Order of two Bloch levels at Γ in a base-centred orthorhombic lattice with space group Aea2

A particle in the infinite continuum has H = −∇² + V, with

V = 0.8 C₁ + C₂ − C₃
C₁ = sin 2z
C₂ = cos x cos y sin z
C₃ = sin 2x sin y cos z

The coordinates are the phases bᵢ·r of the conventional cell's reciprocal basis, so ∇² = ∂x² + 1.5∂y² + 0.5∂z², with energies in units of ħ²b₁²/2m. Reciprocal vectors G = (h, j, l) have integer entries with j + l even, and |G|² = h² + 1.5j² + 0.5l².

At Bloch vector k = (0, 0, 0), sector A is odd under (x, y, z) → (−x + π, y + π, z) and (x + π, −y + π, z). Sector B is even under (−x + π, y + π, z), and odd under (x + π, −y + π, z). Bound their lowest levels, E_A and E_B, and Δ = E_B − E_A.

Bounds are rounded outwards (lower ones down, upper ones up). Percentages and bounds on Δ come from the printed numbers.

Term by term V ≥ −(0.8×1 + 1×1 + 1×1) = −2.8, and subdividing the cell proves V ≥ v = −1.69.

Sector A has symmetrized waves of kinetic energy 1, 2, 2, …, of which 15 are needed.

function | kinetic energy t | mean square
f₁ = cos x | 1 | 1/2
f₂ = cos y cos z | 2 | 1/4
f₃ = cos y sin z | 2 | 1/4
f₄ = sin x sin y cos z | 3 | 1/8
f₅ = sin x sin y sin z | 3 | 1/8
f₆ = cos x sin 2z | 3 | 1/4
f₇ = cos 2x cos y cos z | 6 | 1/8
f₈ = cos 2x cos y sin z | 6 | 1/8
f₉ = cos y cos 3z | 6 | 1/4
f₁₀ = sin x sin y sin 3z | 7 | 1/8
f₁₁ = cos x cos 4z | 9 | 1/4
f₁₂ = cos 2x cos y cos 3z | 10 | 1/8
f₁₃ = sin 3x sin y cos z | 11 | 1/8
f₁₄ = sin 3x sin y sin z | 11 | 1/8
f₁₅ = sin 3x sin y sin 3z | 15 | 1/8

C₁f₁ = f₆
C₂f₁ = (1/2) f₃ + (1/2) f₈
C₃f₁ = (1/2) f₄ + (1/2) f₁₃
Vf₁ = 0.5 f₃ − 0.5 f₄ + 0.8 f₆ + 0.5 f₈ − 0.5 f₁₃
C₁f₆ = (1/2) f₁ − (1/2) f₁₁
C₂f₆ = (1/4) f₂ + (1/4) f₇ − (1/4) f₉ − (1/4) f₁₂
C₃f₆ = (1/4) f₅ + (1/4) f₁₀ + (1/4) f₁₄ + (1/4) f₁₅
Vf₆ = 0.4 f₁ + 0.25 f₂ − 0.25 f₅ + 0.25 f₇ − 0.25 f₉ − 0.25 f₁₀ − 0.4 f₁₁ − 0.25 f₁₂ − 0.25 f₁₄ − 0.25 f₁₅

So f₁ has energy θ = 1, and squared couplings (after normalization) w₃ = 0.5²/2 = 0.125, w₄ = 0.5²/4 = 0.0625, w₆ = 0.8²/2 = 0.32, w₈ = 0.5²/4 = 0.0625 and w₁₃ = 0.5²/4 = 0.0625. Orthogonal to f₁ and f₆, H ≥ t + v ≥ 2 − 1.69 = 0.31. So E = 0.123 is a lower bound if the Schur complement of H − E on f₁ and f₆ is nonnegative. Each other function lowers that by at most the product of its couplings over t + v − E, which leaves 1/2 × [[a, b], [b, c]], with
a = 0.877 − 0.125/0.187 − 0.0625/1.187 − 0.0625/4.187 − 0.0625/9.187 ≥ 0.1341
c = 1.4385 − 0.03125/0.187 − 0.015625/1.187 − 0.046875/4.187 − 0.015625/5.187 − 0.08/7.187 − 0.015625/8.187 − 0.015625/9.187 − 0.015625/13.187 ≥ 1.228
b = 0.4
As a > 0 and ac ≥ b², E_A ≥ 0.123. From above, f₁ + u f₆ has energy (1 + 0.8 u + 1.5 u²)/(1 + 0.5 u²), and u = −0.37 gives E_A ≤ 0.852.

Sector B starts at t = 1, 3, 3, …, of which twelve are needed.

function | t | mean square
g₁ = sin x | 1 | 1/2
g₂ = cos x sin y sin z | 3 | 1/8
g₃ = cos x sin y cos z | 3 | 1/8
g₄ = sin x sin 2z | 3 | 1/4
g₅ = sin 2x cos y sin z | 6 | 1/8
g₆ = sin 2x cos y cos z | 6 | 1/8
g₇ = cos x sin y sin 3z | 7 | 1/8
g₈ = sin x cos 4z | 9 | 1/4
g₉ = sin 2x cos y cos 3z | 10 | 1/8
g₁₀ = cos 3x sin y sin z | 11 | 1/8
g₁₁ = cos 3x sin y cos z | 11 | 1/8
g₁₂ = cos 3x sin y sin 3z | 15 | 1/8

C₁g₁ = g₄
C₂g₁ = (1/2) g₅
C₃g₁ = (1/2) g₃ − (1/2) g₁₁
Vg₁ = −0.5 g₃ + 0.8 g₄ + 0.5 g₅ + 0.5 g₁₁
C₁g₄ = (1/2) g₁ − (1/2) g₈
C₂g₄ = (1/4) g₆ − (1/4) g₉
C₃g₄ = (1/4) g₂ + (1/4) g₇ − (1/4) g₁₀ − (1/4) g₁₂
Vg₄ = 0.4 g₁ − 0.25 g₂ + 0.25 g₆ − 0.25 g₇ − 0.4 g₈ − 0.25 g₉ + 0.25 g₁₀ + 0.25 g₁₂

Here θ = 1, and w₃ = 0.5²/4 = 0.0625, w₄ = 0.8²/2 = 0.32, w₅ = 0.5²/4 = 0.0625 and w₁₁ = 0.5²/4 = 0.0625. Keeping g₁ and g₄, with E = 0.721 below 3 − 1.69:
a = 0.279 − 0.0625/0.589 − 0.0625/3.589 − 0.0625/8.589 ≥ 0.1481
c = 1.1395 − 0.015625/0.589 − 0.015625/3.589 − 0.015625/4.589 − 0.08/6.589 − 0.015625/7.589 − 0.015625/8.589 − 0.015625/12.589 ≥ 1.0879
b = 0.4
As a > 0 and ac ≥ b², E_B ≥ 0.721. From above, g₁ + u g₄ has energy (1 + 0.8 u + 1.5 u²)/(1 + 0.5 u²), and u = −0.37 gives E_B ≤ 0.852.

So far −0.131 ≤ Δ ≤ 0.729, which leaves the order open. Now let P project on a sector's n functions of least kinetic energy, listed above or not. Ritz's upper bound ignores the rest. Schur's lower bound keeps the couplings to them, but lowers V to −1.69 among them. Aronszajn's lowers W = V + 1.69 ≥ 0 to WP(PWP)⁻¹PW, and also bounds the second level, which Temple's inequality needs.

sector | n | Ritz (upper) | Schur | Aronszajn | Temple | (upper − best lower)/splitting | time
A | 1 | 1.00 | 0.09 | 0.20 | no bound | 665% | 4 ms
A | 3 | 0.88 | 0.41 | 0.50 | −0.52 | 316% | 4 ms
A | 7 | 0.706 | 0.669 | 0.671 | 0.506 | 29% | 4 ms
A | 19 | 0.6848 | 0.6773 | 0.6774 | 0.6147 | 6.2% | 5 ms
A | 45 | 0.678306 | 0.678285 | 0.678285 | 0.677897 | 0.017% | 9 ms
A | 109 | 0.67828783 | 0.67828698 | 0.67828698 | 0.67826102 | 0.00071% | 25 ms
B | 1 | 1.00 | 0.50 | 0.58 | −0.64 | 349% | 3 ms
B | 5 | 0.821 | 0.791 | 0.792 | 0.732 | 24% | 4 ms
B | 11 | 0.8071 | 0.7970 | 0.7972 | 0.7593 | 8.2% | 4 ms
B | 25 | 0.79890 | 0.79856 | 0.79857 | 0.79644 | 0.27% | 5 ms
B | 59 | 0.7986102 | 0.7986012 | 0.7986013 | 0.7984914 | 0.0074% | 11 ms
B | 131 | 0.79860179 | 0.79860177 | 0.79860176 | 0.79860151 | 1.7×10⁻⁵% | 34 ms

Hence 0.12031394 ≤ Δ ≤ 0.12031481, and A is lower. Among all the levels at this k (uncertified), E_A is band 2 and E_B is band 3.

First-order perturbation theory gives Δ = 0, missing the splitting. Second order gives 1 − 0.125/1 − 0.3825/2 − 0.0625/5 − 0.0625/10 ≈ 0.6650 for A, which is provably too low, by about 11% of |Δ|. For B it gives 1 − 0.3825/2 − 0.0625/5 − 0.0625/10 ≈ 0.7900, which is provably too low, by about 7.1% of |Δ|.

Against E_A ≈ 0.67829, at n = 7 the Ritz value, 0.70588, is 0.02759 too high and the Schur bound, 0.66929, is 0.00900 too low. The omitted part of the state has mean kinetic energy 6.9 and mean potential −0.3 (uncertified), where the bound assumes −1.69. Giving every omitted function the least of their kinetic energies, 6, makes the Schur bound 0.65684, which multiplies its error by 2.4. Using the floor −2.8 instead makes the Schur bound 0.65614, which multiplies its error by 2.5.